The monomer–dimer gas on a two-dimensional net with coordination 4, 5 and 6

The infinite net has sites A to E in each cell (r₁,r₂). The bonds are A–B, A–C, A–D, A–D(0,−1), A–E(1,−1), B–D, B–E, B–E(0,−1), C–D, C–E(1,0), C–E(1,−1), D–E and their translates, where a bare letter means cell 0. Dimers cover bonds, no two sharing a site, with activity z = 1. Bound the pressure p = lim (ln Z)/N per site.

Bounds are rounded outwards (lower ones down, upper ones up). Gaps and percentages come from the printed numbers.

By Heilmann–Lieb the matching polynomial's roots are real, with squares x ≤ 4(6 − 1) = 20. So p is the mean of g(x) = ½ ln(1 + x), whose derivatives alternate in sign. By Godsil, ⟨xᵏ⟩ counts closed walks of length 2k on the tree of self-avoiding paths.

From A or D, the paths of 1, 2, … steps number 5, 19, 68, 238, 830, and the closed walks of 2, 4, … steps 5, 5² + 2×3 + 2×4 + 5 = 44, 5³ + 2×5×19 + 2×3² + 2×4² + 5² + 68 = 458, then 5174 and 61354.
From B or C, the paths of 1, 2, … steps number 4, 18, 62, 222, 769, and the closed walks of 2, 4, … steps 4, 4² + 2×4 + 2×5 = 34, 4³ + 2×4×18 + 2×4² + 2×5² + 62 = 352, then 3978 and 47238.
From E, the paths of 1, 2, … steps number 6, 20, 76, 260, 886, and the closed walks of 2, 4, … steps 6, 6² + 2×4 + 4×3 = 56, 6³ + 2×6×20 + 2×4² + 4×3² + 76 = 600, then 6892 and 82580.
With four rings of 3 bonds per cell, the mean first departs from that on the tree of all non-reversing paths at k = 3: 2244/5 − 6×4/5 = 444.

For k = 0, 1, …, the moments mₖ = ⟨xᵏ⟩ begin 1, 24/5, 212/5, 444, 25196/5, 299764/5, 3678596/5, 46142428/5. The means of (20 − x)xᵏ begin 76/5, 268/5, 404, 19204/5, 204156/5, 2316684/5.

A Gauss, Radau or Lobatto rule replaces the spectrum by a few weighted nodes with the same moments up to order K, fixing none, one or both ends of x's range as nodes. The others are the roots of a polynomial that is orthogonal under the weight which vanishes at those ends. The rule integrates a Hermite interpolant of g, whose remainder has one sign, so rules with a node at 0 give lower bounds and the others upper bounds.
K = 1: Lobatto gives (19/25) g(0) + (6/25) g(20), so p ≥ 0.365.
   Gauss gives g(24/5), so p ≤ 0.879.
K = 2: Radau gives (121/265) g(0) + (144/265) g(53/6), so p ≥ 0.621.
   Radau gives 0.9227 g(67/19) + (121/1565) g(20) ≈ 0.697 + 0.118, so p ≤ 0.815.
K = 3: Lobatto gives 0.4044 g(0) + 0.5706 g(505/67) + 0.02496 g(20) ≈ 0 + 0.6118 + 0.0380, so p ≥ 0.649.
   Gauss, from the roots of 121x² − 1503x + 2084, gives 0.6527 g(1.590) + 0.3473 g(10.83) ≈ 0.311 + 0.429, so p ≤ 0.740.
K = 4: Radau, from the roots of 521x² − 8379x + 25822, gives 0.29793 g(0) + 0.45983 g(4.155) + 0.24224 g(11.93) ≈ 0 + 0.377 + 0.310, so p ≥ 0.687.
   Radau, from the roots of 851x² − 9564x + 11107, gives 0.60454 g(1.3153) + 0.3875 g(9.923) + 0.008002 g(20) ≈ 0.2538 + 0.4632 + 0.0122, so p ≤ 0.730.
K = 5: Lobatto, from the roots of 33321x² − 497554x + 1362547, gives 0.27535 g(0) + 0.44434 g(3.612) + 0.27779 g(11.32) + 0.0025155 g(20) ≈ 0 + 0.3396 + 0.3488 + 0.0038, so p ≥ 0.692.
   Gauss, from the roots of 19233x³ − 378542x² + 1813131x − 1192300, gives 0.4771 g(0.7794) + 0.3436 g(6.323) + 0.17929 g(12.580) ≈ 0.1375 + 0.3421 + 0.2338, so p ≤ 0.714.
K = 6: Radau, from the roots of 298075x³ − 6929634x² + 45195041x − 71160788, gives 0.2206 g(0) + 0.3717 g(2.314) + 0.2687 g(7.943) + 0.1390 g(12.99) ≈ 0 + 0.223 + 0.294 + 0.183, so p ≥ 0.700.
   Radau, from the roots of 2344845x³ − 43546674x² + 191784031x − 111371608, gives 0.4500 g(0.6826) + 0.34196 g(5.7160) + 0.207243 g(12.1727) + 0.0007748 g(20) ≈ 0.1171 + 0.3256 + 0.2672 + 0.0012, so p ≤ 0.712.

Gaps are relative to the last row's midpoint, p ≈ 0.705, and some odd K are skipped.
K | p ≥ | p ≤ | gap/p
6 | 0.700 | 0.712 | 1.7%
7 | 0.7016 | 0.7072 | 0.79%
8 | 0.7036 | 0.7066 | 0.43%
10 | 0.70453 | 0.70538 | 0.12%
12 | 0.70478 | 0.70504 | 0.037%
13 | 0.70481 | 0.70496 | 0.021%
These rules and 13 exact moments took 2 s. The Mayer series begins 12/5 − 53/5 + 74 − 6299/10 ≈ −564.1, with growing terms. Over a range of z, K = 8 gives:
z | p ≥ | p ≤
1/4 | 0.332421 | 0.332456
1/2 | 0.49910 | 0.49955
1 | 0.7036 | 0.7066
2 | 0.938 | 0.951
4 | 1.195 | 1.227
10 | 1.554 | 1.631

The covered share of the sites is ρ = ⟨zx/(1 + zx)⟩. Its derivatives in x alternate too, and the rules without the top node are Padé approximants. These are the first few.
ρ ≤ 24z/(5 + 24z) ≤ 0.8276
ρ ≥ 144z/(30 + 265z) ≥ 0.4881
ρ ≤ (2904z + 10420z²)/(605 + 7515z + 10420z²) ≤ 0.7187
ρ ≥ (12504z + 90644z²)/(2605 + 41895z + 129110z²) ≥ 0.5941
ρ ≤ (461592z + 5007612z² + 5961500z³)/(96165 + 1892710z + 9065655z² + 5961500z³) ≤ 0.6718
K = 13 gives 0.64389 ≤ ρ ≤ 0.64490. The Bethe approximation, which ignores rings, gives p ≈ 0.7075, and that lies 0.36% of p above the upper bound.